Positive operators on two qubits: is AB + BA ≥ 0?

X, Y, Z are Pauli matrices, and a string is a product of them. Show that A and B are nonnegative, and decide whether AB + BA ≥ 0, as it would be for numbers.
  (a) A = 6 − 4X₂ − 2Z₂ − 3Y₁Y₂; B = 4 − X₂ + 2X₁X₂ − X₁Z₂
  (b) A = 3 − X₂ + 2Z₂ + 2Y₁Y₂; B = 6 − 4X₂ − X₁X₂ + X₁Z₂
  (c) A = 5 − 3X₂ − Z₂ + 2Y₁Y₂; B = 6 + X₂ + 2X₁X₂ − 4X₁Z₂
  (d) A = 4 + 2X₂ + 2Z₂ − 2Y₁Y₂; B = 9 − 3X₂ + 4X₁X₂ − 4X₁Z₂

Bounds are rounded outwards (lower ones down, upper ones up).

(a) A sum Σ aP of mutually anticommuting strings squares to Σ a², so it is at least −√(Σ a²). Splitting the terms into such groups,
  −4X₂ − 2Z₂ − 3Y₁Y₂ ≥ −√(16 + 4 + 9) = −√29
and A ≥ 6 − √29 ≥ 0.61. Likewise
  2X₁X₂ − X₁Z₂ ≥ −√(4 + 1) = −√5
  −X₂ ≥ −1
and B ≥ 3 − √5 ≥ 0.76. If A and B commuted, that would settle it. But AB − BA = −16iX₁Y₂ + 4iY₂ − 6iY₁Z₂.

Anticommuting pairs drop out of the symmetric product: AB + BA = 56 − 12X₁ − 44X₂ − 16Z₂ + 12Z₁Z₂ + 6Z₁X₂ − 24Y₁Y₂ + 24X₁X₂ − 12X₁Z₂. The question is whether M = AB + BA = 56 + 2H is nonnegative, where H = −6X₁ − 22X₂ − 8Z₂ + 6Z₁Z₂ + 3Z₁X₂ − 12Y₁Y₂ + 12X₁X₂ − 6X₁Z₂.

Take the state (unnormalized, with Z = 1 on ↑):
  3|↑↑⟩ + 2|↑↓⟩ − 4|↓↑⟩ − 4|↓↓⟩ on sites 1 and 2, with ⟨X₁⟩ = ⟨X₁X₂⟩ = −8/9, ⟨X₂⟩ = 44/45, ⟨Z₂⟩ = ⟨Z₁Z₂⟩ = 1/9, ⟨X₁Z₂⟩ = −8/45, ⟨Y₁Y₂⟩ = 8/45, ⟨Z₁X₂⟩ = −4/9
This gives ⟨H⟩ = −6·(−8/9) − 22·(44/45) − 8·(1/9) + 6·(1/9) + 3·(−4/9) − 12·(8/45) + 12·(−8/9) − 6·(−8/45) = −442/15 ≤ −29.4666. Then ⟨M⟩ = 56 + 2·(−442/15) = −44/15 ≤ −2.9333, so the inequality is false. M's least eigenvalue (uncertified) is about −3.014.

(b) Grouping the terms,
  −X₂ + 2Z₂ + 2Y₁Y₂ ≥ −√(1 + 4 + 4) = −3
and A ≥ 0. Likewise
  −4X₂ + X₁Z₂ ≥ −√(16 + 1) = −√17
  −X₁X₂ ≥ −1
and B ≥ 5 − √17 ≥ 0.87. But AB − BA = −2iX₁Y₂ − 16iY₂ + 16iY₁Z₂.

Now AB + BA = 44 + 6X₁ − 36X₂ + 24Z₂ + 4Z₁Z₂ + 4Z₁X₂ + 24Y₁Y₂ − 6X₁X₂ + 6X₁Z₂. The question is whether M = AB + BA = 44 + 2H is nonnegative, where H = 3X₁ − 18X₂ + 12Z₂ + 2Z₁Z₂ + 2Z₁X₂ + 12Y₁Y₂ − 3X₁X₂ + 3X₁Z₂.

Take the state:
  3|↑↑⟩ + 2|↑↓⟩ + 3|↓↑⟩ + 7|↓↓⟩ on sites 1 and 2, with ⟨X₁⟩ = 46/71, ⟨X₂⟩ = ⟨X₁X₂⟩ = 54/71, ⟨Z₂⟩ = −35/71, ⟨X₁Z₂⟩ = −10/71, ⟨Y₁Y₂⟩ = ⟨Z₁X₂⟩ = −30/71, ⟨Z₁Z₂⟩ = 45/71
This gives ⟨H⟩ = 3·(46/71) − 18·(54/71) + 12·(−35/71) + 2·(45/71) + 2·(−30/71) + 12·(−30/71) − 3·(54/71) + 3·(−10/71) = −1776/71 ≤ −25.0140. Then ⟨M⟩ = 44 + 2·(−1776/71) = −428/71 ≤ −6.0281, so the inequality is false. M's least eigenvalue is about −6.035.

(c) Grouping the terms,
  −3X₂ − Z₂ + 2Y₁Y₂ ≥ −√(9 + 1 + 4) = −√14
and A ≥ 5 − √14 ≥ 1.25. Likewise
  2X₁X₂ − 4X₁Z₂ ≥ −√(4 + 16) = −2√5
  X₂ ≥ −1
and B ≥ 5 − 2√5 ≥ 0.52. But AB − BA = −28iX₁Y₂ − 2iY₂ − 4iY₁Z₂.

Now AB + BA = 54 − 4X₁ − 26X₂ − 12Z₂ − 8Z₁Z₂ − 16Z₁X₂ + 24Y₁Y₂ + 20X₁X₂ − 40X₁Z₂. The question is whether M = AB + BA = 54 + 2H is nonnegative, where H = −2X₁ − 13X₂ − 6Z₂ − 4Z₁Z₂ − 8Z₁X₂ + 12Y₁Y₂ + 10X₁X₂ − 20X₁Z₂.

Take the state:
  6|↑↑⟩ − |↑↓⟩ + 6|↓↑⟩ + 2|↓↓⟩ on sites 1 and 2, with ⟨X₁⟩ = 68/77, ⟨X₂⟩ = ⟨X₁X₂⟩ = 12/77, ⟨Z₂⟩ = 67/77, ⟨X₁Z₂⟩ = 76/77, ⟨Y₁Y₂⟩ = ⟨Z₁X₂⟩ = −36/77, ⟨Z₁Z₂⟩ = 3/77
This gives ⟨H⟩ = −2·(68/77) − 13·(12/77) − 6·(67/77) − 4·(3/77) − 8·(−36/77) + 12·(−36/77) + 10·(12/77) − 20·(76/77) = −2250/77 ≤ −29.2207. Then ⟨M⟩ = 54 + 2·(−2250/77) = −342/77 ≤ −4.4415, so the inequality is false. M's least eigenvalue is about −4.458.

(d) Grouping the terms,
  2X₂ + 2Z₂ − 2Y₁Y₂ ≥ −√(4 + 4 + 4) = −2√3
and A ≥ 4 − 2√3 ≥ 0.53. Likewise
  4X₁X₂ − 4X₁Z₂ ≥ −√(16 + 16) = −4√2
  −3X₂ ≥ −3
and B ≥ 6 − 4√2 ≥ 0.34. But AB − BA = 32iX₁Y₂ − 12iY₂ − 12iY₁Z₂.

Now AB + BA = 60 + 12X₂ + 36Z₂ + 16Z₁Z₂ + 16Z₁X₂ − 36Y₁Y₂ + 32X₁X₂ − 32X₁Z₂. The question is whether M = AB + BA = 60 + 4H is nonnegative, where H = 3X₂ + 9Z₂ + 4Z₁Z₂ + 4Z₁X₂ − 9Y₁Y₂ + 8X₁X₂ − 8X₁Z₂.

Take the state:
  2|↑↑⟩ + 6|↑↓⟩ + |↓↑⟩ − 6|↓↓⟩ on sites 1 and 2, with ⟨X₂⟩ = 12/77, ⟨Z₂⟩ = −67/77, ⟨X₁X₂⟩ = −12/77, ⟨X₁Z₂⟩ = 76/77, ⟨Y₁Y₂⟩ = ⟨Z₁X₂⟩ = 36/77, ⟨Z₁Z₂⟩ = 3/77
This gives ⟨H⟩ = 3·(12/77) + 9·(−67/77) + 4·(3/77) + 4·(36/77) − 9·(36/77) + 8·(−12/77) − 8·(76/77) = −1439/77 ≤ −18.6883. Then ⟨M⟩ = 60 + 4·(−1439/77) = −1136/77 ≤ −14.7532, so the inequality is false. M's least eigenvalue is about −14.891.